Lower bounds from smaller clusters, for π⁺ π⁺ K⁻ μ⁻

Four point charges move in continuous three-dimensional space, with H = Σ pᵢ²/2mᵢ + Σᵢ<ⱼ qᵢqⱼ/rᵢⱼ and ħ = 1. Particles 1 to 4 are K⁻, π⁺, π⁺, μ⁻, with charges −1, +1, +1, −1 and masses 4.672, 1.321, 1.321, 1 in muon masses, so that energies are in muonic hartree. Only Coulomb forces act, and nothing decays. E is the bottom of the spectrum, at zero total momentum, with identical particles symmetric in space. Labels such as 12 name groups of particles. Bound E by splitting H.

Bounds are rounded outwards (lower ones down, upper ones up), with each ν in the sums over pairs rounded down. Gaps, and percentages of them, come from the printed numbers.

If H is split into pieces, E is at least the sum of their ground energies. An attraction −g/r with kinetic energy νk²/2, where the momentum k is conjugate to the separation, has the ground energy −g²/(2ν). An isolated pair has ν = 1/mᵢ + 1/mⱼ:
attracting pairs | g | ν | energy alone
12, 13 | 1 | 1/4.672 + 1/1.321 | −0.5149
24, 34 | 1 | 1/1.321 + 1 | −0.2846

Drop the repulsions (14, 23) and divide each particle's kinetic energy equally among its attractions. Rounded down, the pairs get ν₁₂ = ν₁₃ = 0.4855; ν₂₄ = ν₃₄ = 0.8785, so E ≥ −½[2 × 1/0.4855 + 2 × 1/0.8785] ≥ −3.1981. Better, particle 1 gives 0.5 to 12 and 0.5 to 13; 2 gives 0.76 to 12 and 0.24 to 24; 3 gives 0.76 to 13 and 0.24 to 34; 4 gives 0.5 to 24 and 0.5 to 34. Then ν₁₂ = ν₁₃ = 0.6823; ν₂₄ = ν₃₄ = 0.6816, and E ≥ −½[2 × 1/0.6823 + 2 × 1/0.6816] ≥ −2.9328.

At zero total momentum p₁ can be eliminated, and any combination Σcₙpₙ with cⱼ − cᵢ = 1 (and c₁ = 0) is conjugate to the separation of i and j. A semidefinite program picks
k₁₂ = p₂ + 0.184p₃ + 0.391p₄, ν₁₂ = 0.807
k₁₃ = 0.184p₂ + p₃ + 0.391p₄, ν₁₃ = 0.807
k₂₄ = −0.334p₂ + 0.114p₃ + 0.666p₄, ν₂₄ = 1.09
k₃₄ = 0.114p₂ − 0.334p₃ + 0.666p₄, ν₃₄ = 1.09
To three decimals, Σνk² is 0.97p₂² + 0.97p₃² + 1.214p₄² + 0.428p₂·p₃ + 0.428p₂·p₄ + 0.428p₃·p₄, and twice the kinetic energy is 0.971p₂² + 0.971p₃² + 1.214p₄² + 0.428p₂·p₃ + 0.428p₂·p₄ + 0.428p₃·p₄. Unrounded, the latter minus the former is positive semidefinite. So E ≥ −½[2 × 1/0.807 + 2 × 1/1.09] ≥ −2.1566.

A triple can also keep part of a repulsion. Each takes a positive part of the kinetic form, which fixes its three ν (rounded here, with their shares of the isolated values; the rest of each is spent in triples that lack that pair). Its energy is at least inf (hφ)/φ for its Hamiltonian h and any φ > 0 (Barta). Here log φ is a polynomial of 255 terms in compactified distances, and Bernstein expansions verify the infimum. With optimized shares:
123: potential −0.62/r₁₂ − 0.62/r₁₃ + 0.68/r₂₃, with ν₁₂ = 0.5233 (54%), ν₁₃ = 0.5233 (54%), ν₂₃ = 0.3309 (22%). Its pair 12 alone would have −0.3673, and the triple is above −0.37162.
124 (and likewise 134): potential −0.38/r₁₂ − 0.62/r₂₄ + 0.5/r₁₄, with ν₁₂ = 0.4256 (44%), ν₂₄ = 0.9003 (51%), ν₁₄ = 0.1430 (12%). Its pair 24 alone would have −0.2135, and the triple is above −0.21482.
234: potential −0.38/r₂₄ − 0.38/r₃₄ + 0.32/r₂₃, with ν₂₄ = 0.6910 (39%), ν₃₄ = 0.6910 (39%), ν₂₃ = 0.0228 (1.5%). Its pair 24 alone would have −0.1045, and the triple is above −0.13738.
So E ≥ −0.37162 − 2 × 0.21482 − 0.13738 ≥ −0.9387.

Alternatively, keep all six forces. At each distance R of its nuclei, a hydrogen molecule's electrons lie above the clamped curve W(R), which includes 1/R and is bounded below separately. Let −ε(s) be the resulting lower bound on the nuclear motion sk²/2 + W, so that ε(0) = 1.1746. Reversing all charges, let 2 and 3 play the molecule's electrons, with an inverse mass of at least a = 0.757, and keep only the relative motion of 1 and 4, whose inverse masses, rounded down, add up to ν = 1.214. Scaling gives s = ν/a ≥ 1.6, and E ≥ −ε/a = −1.0118/0.757 ≥ −1.3366. Better, give a share θ of the whole potential to this molecule, with a = 0.7527, and the rest to a second, of opposite charges, in which 1 and 4 play the electrons, with inverse mass b = 0.214. What is left lets the nuclei vibrate with s = (1.214 − 2b)/a ≥ 1 and (1.514 − 2a)/b ≥ 0.04. So E ≥ −1.0118θ²/a − 1.1181(1 − θ)²/b, whose maximum, near θ = 0.795, is at least −1.0692. The value ε = 1.0118 isn't set by the well, but is all that is proved about W beyond R = 170.

From above, 200 correlated Gaussians give E ≤ −0.8290, in ball arithmetic. Relative to that energy:
pieces | E ≥ | gap | seconds
pairs, equal shares | −3.1981 | 286% | –
pairs, tuned shares | −2.9328 | 254% | –
pairs, mixed momenta | −2.1566 | 160% | 0.04
triples | −0.9387 | 13% | 79
one hydrogen molecule | −1.3366 | 61% | –
two hydrogen molecules | −1.0692 | 29% | –
Thus −0.9387 ≤ E ≤ −0.8290, from the row for triples. Triples close 92% of the gap that pairs leave.

The rest is uncertified. The triples' own trial energies add up to −0.9312, so up to about 6.8% of their gap comes from bounding them, and the rest from the splitting. With the repulsions dropped, the best triples would give about −2.10. In the Gaussian state the repulsion is 0.347 (14) and 0.369 (23), or 54% of the pairs' gap of 1.3276. Each triple's mean in that state exceeds its bound. The last column is the loss, relative to |E|, of the best splitting without that triple and its copies.
triple | mean | excess, over all copies | loss without it
123 | −0.34359 | 0.02803 | 29%
124 (×2) | −0.18822 | 0.05320 | 59%
234 | −0.10902 | 0.02836 | 14%

The relaxations' optimal ⟨1/r⟩, beside the Gaussian state's:
pairs | coupling | pairs' optimum | triples' optimum | Gaussians
12, 13 | −1 | 1.24 | 0.75 | 0.730
14 | +1 | dropped | 0.32 | 0.347
23 | +1 | dropped | 0.30 | 0.369
24, 34 | −1 | 0.917 | 0.49 | 0.456